A moment hierarchy for spins 5/2 on a 12-site fragment of the face-centred cubic lattice

All 12 sites have spin s = 5/2. H = Σ J Sᵢ·Sⱼ over 25 bonds:
J = 1 on 1–4, 1–5, 1–8, 1–10, 2–5, 2–6, 2–8, 2–9, 2–11, 3–6, 3–7, 3–9, 3–12, 4–10, 5–8, 5–10, 5–11, 6–9, 6–11, 6–12, 7–12, 8–10, 8–11, 9–11, 9–12
It has 2.2×10⁹ states and 64 site symmetries. Enclose its ground-state energy E₀.

Bounds are rounded outwards (lower ones down, upper ones up). Gaps and percentages come from the printed bounds.

Luttinger–Tisza. As a matrix, J + diag(μ) ⪰ 0 for μ = 2 on {1,3,4,7,10,12} and 3 on {2,5,6,8,9,11}. Then H + ½Σ μSᵢ² is a sum of squares, and E₀ ≥ −½Σ μ s(s+1) = −½(6×2×8.75 + 6×3×8.75) ≥ −131.25. With s² instead, unentangled states have ⟨H⟩ ≥ −93.75.

Or split H into solvable pieces and their symmetry images, and add up the minima. S(A) sums the spins on the sites A:
  0.5 S(2,11)·S(5,6,8,9) ≥ −0.5×5×(10 + 1) = −27.5
  0.5 S(1,5,8,10)² ≥ 0; likewise S(3,6,9,12)²
  0.25 S(2,5,8,11)² ≥ 0; likewise S(2,6,9,11)²
  S₄·S(1,10) ≥ −(5/2)×(5 + 1) = −15; likewise S₇·S(3,12)
  −0.5 S₅·S₈ ≥ −0.5×(5/2)×(5/2) = −3.125; likewise S₆·S₉
Pairs in several pieces get their full J: 2×0.5 = 1 on 2–5, 2–11; 1 + 0.5 − 0.5 = 1 on 5–8 (and pairs equivalent by symmetry). Subtract the squares' s(s+1) terms, 6×8.75 = 52.5. So E₀ ≥ −27.5 − 2×15 − 2×3.125 − 52.5 = −116.25. Luttinger–Tisza's optimum would make 0.5 S(2,11)·S(5,6,8,9) ≈ −35.0, below its minimum.

From above, couple spins of sizes a and b to c (a ⊗ b → c), step by step. In a coupled state Sᵢ acts as gᵢS(A) (projection theorem), with g = 1 at first. Joining A to B adds the energy K times the product S(A)·S(B), where K = Σ J gᵢgⱼ over the bonds between them:
  Align S(2,10,11,12) to 10: g = 1/4, inner bonds 1×6.25 = 6.25.
  Align S(4,5,8) to 15/2: g = 1/3, inner bonds 1×6.25 = 6.25.
  Align S(6,7,9) to 15/2: g = 1/3, inner bonds 1×6.25 = 6.25.
  S₃ with S(6,7,9), 5/2 ⊗ 15/2 → 5: product (30 − 8.75 − 63.75)/2 = −21.25, K = 3×1×(1/3) = 1, energy −21.25; g scales by (8.75 − 21.25)/30 = −5/12 and 17/12.
  S₁ with S(4,5,8), 5/2 ⊗ 15/2 → 5: product (30 − 8.75 − 63.75)/2 = −21.25, K = 3×1×(1/3) = 1, energy −21.25; g scales by (8.75 − 21.25)/30 = −5/12 and 17/12.
  S(1,4,5,8) with S(3,6,7,9), 5 ⊗ 5 → 10: product (110 − 30 − 30)/2 = 25, K = 0, energy 0; g scales by 1/2 and 1/2.
  S(1,3…9) with S(2,10,11,12), 10 ⊗ 10 → 0: product (0 − 110 − 110)/2 = −110, K = 2×1×(−5/24)×(1/4) + 14×1×(17/72)×(1/4) = 13/18, energy −715/9.
So E₀ ≤ 3×6.25 − 2×21.25 − 715/9 = −3715/36, with S = 0.

Matrix-product states of spin 0 keeping 10, 30 and 96 multiplets (2 s) certify E₀ ≤ −106.05, −106.0702 and −106.0702. From below, minimize ⟨H⟩ over moments that obey ⟨O†O⟩ ≥ 0 for O in a growing span of operators, and two commutator conditions that any ground state meets. Quadratics are Sᵢ·Sⱼ, Sᵢ×Sⱼ and the symmetric traceless tensors SᵢᵃSⱼᵇ (also with i = j). Gaps are relative to the best trial energy, −106.0702:
  the identity and the 12 spins, which is Luttinger–Tisza with the best μ (15 moments, <0.1 s): E₀ ≥ −131.25, gap 24%
  + quadratics on the 25 bonds (124 moments, 0.1 s): E₀ ≥ −106.63, gap 0.53%
  + quadratics on 41 pairs within distance 2 (192 moments, 0.2 s): E₀ ≥ −106.25, gap 0.17%
  + quadratics on all 66 pairs (261 moments, 0.3 s): E₀ ≥ −106.138, gap 0.064%
  + ⟨[H, Sᵢ·Sⱼ×Sₖ]⟩ = 0 (261 moments, 0.2 s): E₀ ≥ −106.133, gap 0.059%
  + ⟨[O†, [H, O]]⟩ ≥ 0 (261 moments, 1 s): E₀ ≥ −106.117, gap 0.044%
  + Sᵢ(Sⱼ·Sₖ) and Sᵢ·Sⱼ×Sₖ on connected sites (885 moments, 2 s): E₀ ≥ −106.0719, gap 0.0016%
So −8.83933 ≤ E₀/12 ≤ −8.83918. Entanglement gains at least −93.75 + 106.0702 = 12.3202, and the enclosure's width, 0.0017, is 0.014% of that.

The quadratics gain 25.112 in reaching −106.138. That bound falls to −108.04 (8% of the gain lost) without Sᵢ·Sⱼ, falls to −123.20 (68% of the gain lost) without Sᵢ×Sⱼ and barely changes without the tensors.

Uncertified mean ⟨Sᵢ·Sⱼ⟩ in the last relaxation (trial state in brackets), for 49 of the 66 pairs:
  distance 1: −7.28 (−7.28) on 4 pairs like 1–4, −6.81 (−6.81) on 8 pairs like 1–5, 6.25 (6.25) on 2 pairs like 1–10, −6.71 (−6.71) on 8 pairs like 2–5, 6.25 (6.25) on 2–11, 6.25 (6.25) on 2 pairs like 5–8
  distance 2: 5.93 (5.93) on 8 pairs like 1–2
  distance 3: −5.64 (−5.64) on 8 pairs like 1–6
  distance 4: 5.38 (5.38) on 4 pairs like 1–3
  distance 5: −5.44 (−5.44) on 4 pairs like 1–7
The pieces' gap of 9.6% arises as the trial state's unrounded correlations give 0.5 S(2,11)·S(5,6,8,9) ≈ −26.85 against −27.5, 0.5 S(1,5,8,10)² ≈ 2.7 against 0, 0.25 S(2,5,8,11)² ≈ 1.6 against 0 and S₄·S(1,10) ≈ −14.56 against −15. Any other piece is within 0.01 of its minimum.

With ⟨H⟩ at most the trial energy, quadratics and commutators certify that in any ground state ⟨Sᵢ·Sⱼ⟩, averaged over the 2 pairs like 1–10, is in [6.19, 6.25], out of [−8.75, 6.25]. Likewise S(S+1) ≤ 0.3, so the total spin is 0.